Finite-size gap criteria for a 6-state chain with a matrix-product ground state

On an infinite chain with the states |0⟩, |1⟩, |2⟩, |3⟩, |4⟩, |5⟩, Ω has amplitudes ⋯A(s₁)A(s₂)⋯, where
A(0) = [[0,0,0], [0,0,0], [1,0,0]]
A(1) = [[1,0,0], [0,1,0], [0,0,1]]
A(2) = [[2,0,0], [0,1,0], [0,0,2]]
A(3) = [[0,1,0], [0,0,2], [0,0,0]]
A(4) = [[0,0,1], [0,0,0], [0,0,0]]
A(5) = [[0,0,0], [1,0,0], [0,1,0]]
In H = Σhᵢ, each h projects 2 adjacent sites on the kernel of their density matrix in Ω. Bound the bulk gap Δ.

All bounds are rounded outwards (lower ones down, upper ones up). The factor after “at least” comes from the printed bounds, and is rounded down.

The entries of A(s₁)A(s₂) give the 2-site states that occur in Ω:
(1,1): |11⟩ + 2|12⟩ + 2|21⟩ + 4|22⟩ + |35⟩ + |40⟩
(1,2): |13⟩ + 2|23⟩ + |31⟩ + |32⟩ + |45⟩
(1,3): |14⟩ + 2|24⟩ + 2|33⟩ + |41⟩ + 2|42⟩
(2,1): |15⟩ + |25⟩ + 2|30⟩ + |51⟩ + 2|52⟩
(2,2): |11⟩ + |12⟩ + |21⟩ + |22⟩ + 2|35⟩ + |53⟩
(2,3): 2|13⟩ + 2|23⟩ + 2|31⟩ + 4|32⟩ + |54⟩
(3,1): |01⟩ + 2|02⟩ + |10⟩ + 2|20⟩ + |55⟩
(3,2): |03⟩ + |15⟩ + 2|25⟩ + |51⟩ + |52⟩
(3,3): |04⟩ + |11⟩ + 2|12⟩ + 2|21⟩ + 4|22⟩ + 2|53⟩
They span 9 of 36 dimensions. Products of length 2 span all 3×3 matrices and 3 sites have exactly 9 zero-energy states. So on any longer stretch those differ only by their end indices, and Ω is the infinite chain's only one. The range of h is the orthogonal complement, spanned by these vectors:
|00⟩; |05⟩; |34⟩; |43⟩; |44⟩; |50⟩
|01⟩ − |10⟩; |01⟩ − |55⟩; |02⟩ − |20⟩; |02⟩ − |10⟩ − |55⟩
|15⟩ − |51⟩; |03⟩ + |15⟩ − |25⟩; |03⟩ + |30⟩ − |52⟩; |03⟩ − |15⟩ − |51⟩ + |52⟩
|12⟩ − |21⟩; |04⟩ + |11⟩ − |12⟩ + |40⟩; |04⟩ + |11⟩ − |40⟩ − |53⟩; |04⟩ − |11⟩ − |12⟩ − |21⟩ + |22⟩ + |35⟩; |04⟩ − |11⟩ + |12⟩ + |21⟩ − |22⟩ + |40⟩
|13⟩ − |31⟩; |13⟩ − |23⟩ + |45⟩; |13⟩ + |31⟩ − |32⟩ − |45⟩; |31⟩ − |32⟩ + 2|54⟩
|14⟩ − |41⟩; |24⟩ − |33⟩; |24⟩ − |42⟩; |14⟩ − |24⟩ + |41⟩

H² is H plus anticommutators, and only those of overlapping terms can be negative. Projectors obey {h₁,h₂} ≥ −c(h₁ + h₂), where c² is the largest eigenvalue x < 1 of h₁h₂. Its distinct blocks with such an x above 0:
On the 8 states connected to |001⟩ h₁ and h₂ have ranks 7 and 7; (121x − 25)(x − 1)⁶ = 0; x = 25/121
On the 16 states connected to |003⟩ h₁ and h₂ have ranks 13 and 13; (x − 1)¹⁰(327184x³ − 208888x² + 41197x − 2500) = 0; x = 0.318
On the 27 states connected to |004⟩ h₁ and h₂ have ranks 20 and 20; x = 0.485
On the 33 states connected to |013⟩ h₁ and h₂ have ranks 23 and 23; x = 0.675
On the 38 states connected to |014⟩ h₁ and h₂ have ranks 26 and 26; x = 0.636
On the 33 states connected to |034⟩ h₁ and h₂ have ranks 23 and 23; x = 0.676
On the 27 states connected to |044⟩ h₁ and h₂ have ranks 20 and 20; x = 0.604
On the 16 states connected to |134⟩ h₁ and h₂ have ranks 13 and 13; (x − 1)¹⁰(1517824x³ − 950464x² + 121807x − 2500) = 0; x = 0.459
On the 8 states connected to |144⟩ h₁ and h₂ have ranks 7 and 7; (196x − 25)(x − 1)⁶ = 0; x = 25/196
So c ≤ 0.823: H² ≥ (1 − 2c)H has coefficient −0.646 and fails.

Finite-size criteria. Let εₘ be the least nonzero level of m consecutive terms. Here ε₃ ≥ 0.1124, so for weights wⱼ the translates of (Σwⱼhⱼ)² sum to at least ε₃(Σwⱼ)²H/3, by Cauchy–Schwarz. That sum counts the products of terms n apart with weight qₙ = Σwⱼwⱼ₊ₙ. Compared with q₁H², it lacks only products of commuting terms, which are ≥ 0, and h² = h bounds its excess.
Knabe's flat weights: w = (1, 1, 1), q = (3, 2, 1), so 2H² + H ≥ (3²/3)·0.1124H, which is empty unless ε₃ > 1/3.
Gosset and Mozgunov's j(m + 1 − j): w = (3, 4, 3), q = (34, 24, 9), so 24H² + 10H ≥ (10²/3)·0.1124H, which is empty unless ε₃ > 3/10.

The transfer map E(X) = ΣA(s)XA(s)ᵀ is [[5,1,1], [1,2,4], [1,1,5]] on X₁₁,X₂₂,X₃₃, [[3,2], [1,3]] on X₁₂,X₂₃ (likewise transposed) and 5 on X₁₃ (likewise transposed). From (x − 1)(x − 4)(x − 5)²(x − 7)(x² − 6x + 7)² = 0 its top eigenvalue is λ = 7, with left eigenvector L = diag(2, 1, 3) and right R = diag(1, 1, 1). The next in modulus is 5, so the correlation length is 2.97.

One site has density matrix [[3,0,0,0,0,0], [0,6,11,0,0,0], [0,11,21,0,0,0], [0,0,0,6,0,0], [0,0,0,0,2,0], [0,0,0,0,0,4]]/42. A single mode Σₓe^(ikx)(Oₓ − ⟨O⟩)Ω is orthogonal to Ω, so Δ is at most its energy f/S, where f and S are the Fourier sums over all x of ⟨O₀†HOₓ⟩ and of the connected Cₓ = ⟨O₀†Oₓ⟩. The 9 best distinct bounds from the |s⟩⟨t| (all of these have ⟨O⟩ = 0), with k the best multiple of π/2 or π/3 for each O:
O | C₀, C₁, C₂ | f | k | S | Δ ≤
|0⟩⟨2| | 1/2, 2/49, 10/343 | 0.6299 − 0.2074 cos k | 0 | 11/14 | 0.538
|2⟩⟨0| | 1/14, 2/49, 10/343 | 0.0391 − (73/40082) cos k | 0 | 5/14 | 0.105
|2⟩⟨3| | 1/7, 2/49, 5/147 | 0.1026 − 0.01970 cos k | 0 | 62/147 | 0.197
|2⟩⟨4| | 1/21, 4/147, 20/1029 | 0.0285 − (73/60123) cos k | 0 | 5/21 | 0.115
|2⟩⟨5| | 2/21, 4/147, 19/1029 | 0.0631 − 0.0144 cos k | 0 | 37/147 | 0.194
|3⟩⟨1| | 1/7, 1/49, 2/147 | 0.1138 − 0.009208 cos k | 0 | 38/147 | 0.405
|3⟩⟨2| | 1/2, 2/49, 5/147 | 0.3854 − 0.08135 cos k | 0 | 229/294 | 0.391
|3⟩⟨4| | 1/21, 0, 2/1029 | 0.03189 − (3/196) cos k | 0 | 3/49 | 0.271
|5⟩⟨0| | 1/14, 0, 1/343 | 0.06514 − (81/2548) cos k | 0 | 9/98 | 0.364
Optimizing a plane wave of one tensor B that replaces the A's on 1, 2 sites (45, 270 parameters, 0.2 s) gives Δ ≤ 0.0431, 0.0399 at k = 0.

The lower bounds from each length follow, but no length makes a finite-size criterion positive. A semidefinite program also looks for a γ for which H² − γH splits into positive m-term pieces and positive distant products, so Δ ≥ γ.
m | largest matrix | εₘ ≥ | unknowns in the program | γ | seconds
2 | 38 | 0.1777 | 61 | fails (≈ −0.31) | 0.1
3 | 196 | 0.1124 | 2678 | fails (≈ −0.0064) | 9.6

So Δ ≤ 0.0399, and none of these lower bounds is positive. The level ε₃ exceeds Δ by a factor of at least 2.8.